The transverse-field Ising model on a 13-site fragment of the kagome lattice, at Γ = 0.5

With Pauli matrices on 13 sites, H = C − Γ Σ Xᵢ and C = Σ J ZᵢZⱼ over 16 bonds:
J = −1 on 1–2, 1–3, 2–3, 3–5, 3–6, 4–5, 5–6, 6–7, 7–10, 8–9, 9–10, 9–11, 10–11, 11–12, 11–13, 12–13
Bound the lowest energy E₀.

Bounds are rounded outwards (lower ones down, upper ones up), and the values g(b) are rounded down before they are summed. Errors come from the printed bounds.

C is least, −16, in 2 configurations, such as all up. So −16 − 13×0.5 = −22.5 ≤ E₀ ≤ −16. Give each site half of its bonds' energy, of size at most ½Σ|J|. Xᵢ anticommutes with that, so E₀ ≥ −2×√(0.5² + 0.5²) − 5×√(0.5² + 1²) − 4×√(0.5² + 1.5²) − 2×√(0.5² + 2²) ≥ −17.453.

No off-diagonal element is positive, so E₀ ≥ min Hψ/ψ over configurations, for any ψ > 0 (Barta). Take ψ = r^(C/2) with r = 0.52. If flipping site i raises C by 2bᵢ, then Hψ/ψ = Σ g(bᵢ) with g(b) = −b/2 − 0.5×0.52ᵇ, which is at least −2.037 at b = 4, −1.571 at 3, −1.136 at 2, −0.76 at 1, −0.5 at 0, −0.462 at −1, −0.85 at −2, −2.056 at −3, −4.839 at −4. The worst configuration at each value of C:
C | configurations | down spins of the worst | Hψ/ψ
−16 | 2 | {} | 2g(4) + 4g(3) + 5g(2) + 2g(1) ≥ −17.558
−14 | 8 | {4} | 2g(4) + 3g(3) + 5g(2) + 2g(1) + g(−1) ≥ −16.449
−12 | 36 | {1} | g(4) + 4g(3) + 4g(2) + 2g(1) + g(0) + g(−2) ≥ −15.735
−10 | 104 | {5} | g(4) + 2g(3) + 6g(2) + 2g(1) + g(−1) + g(−3) ≥ −16.033
−8 | 254 | {3} | g(4) + 2g(3) + 3g(2) + 4g(1) + 2g(0) + g(−4) ≥ −17.466
−6 | 528 | {3,4} | g(4) + 2g(3) + 3g(2) + 2g(1) + 2g(0) + 2g(−1) + g(−4) ≥ −16.87
−4 | 888 | {3,7} | g(4) + g(3) + 2g(2) + 4g(1) + 2g(0) + g(−1) + g(−2) + g(−4) ≥ −16.071
−2 | 1296 | {3,9} | 4g(2) + 4g(1) + 2g(0) + g(−1) + g(−3) + g(−4) ≥ −15.941
0 | 1566 | {3,11} | g(2) + 6g(1) + 4g(0) + 2g(−4) ≥ −17.374
2 | 1512 | {3,4,11} | g(2) + 4g(1) + 4g(0) + 2g(−1) + 2g(−4) ≥ −16.778
4 | 1188 | {3,7,11} | 4g(1) + 4g(0) + 2g(−1) + g(−2) + 2g(−4) ≥ −16.492
6 | 648 | {3,4,7,11} | 2g(1) + 4g(0) + 4g(−1) + g(−2) + 2g(−4) ≥ −15.896
8 | 162 | {3,4,7,8,11} | 4g(0) + 6g(−1) + g(−2) + 2g(−4) ≥ −15.3
So Barta's bound is E₀ ≥ −17.558.

The eigenvector certifies −16.78538 ≤ E₀ ≤ −16.78537. It has mean X ≈ 0.24, and weight ≈ 0.79 on the 2 minima of C. Optimized Barta and Rayleigh bounds, with sizes counted after symmetry, and errors from that upper end relative to the 0.78537 that it gains below −16:
  log ψ ∝ C (1 parameter): −17.541 (96.2%) and −16.329 (58%)
  a weight per bond (7 parameters, 0.1 s): −17.064 (35%) and −16.514 (35%)
  + ZᵢZⱼ at distance 2 (14 parameters, 0.4 s): −16.881 (12%) and −16.700 (11%)
  + all ZᵢZⱼ (31 parameters, 0.3 s): −16.826 (5.2%) and −16.768 (2.2%)
  + any function of each bᵢ (35 parameters, 0.6 s): −16.805 (2.5%) and −16.7787 (0.85%)
Minimizing ⟨H⟩ subject only to ⟨O†O⟩ ≥ 0 needs no enumeration. It gives −16.918 (17%; 99 moments) with O spanned by 1 and single Paulis, −16.918 (17%; 202 moments) with bond ZZ too and −16.7877 (0.30%; 1159 moments, 1 s) with all bond strings.

The two simple lower bounds at other fields, each retuned:
Γ | anticommutation ≥ | r | Barta ≥ | E₀ ≤
0.25 | −16.39 | 0.43 | −16.55 | −16.19
1 | −21.00 | 0.634 | −20.63 | −19.09
3 | −42.53 | 0.84 | −41.74 | −40.53
10 | −131.12 | 0.9502 | −130.77 | −130.41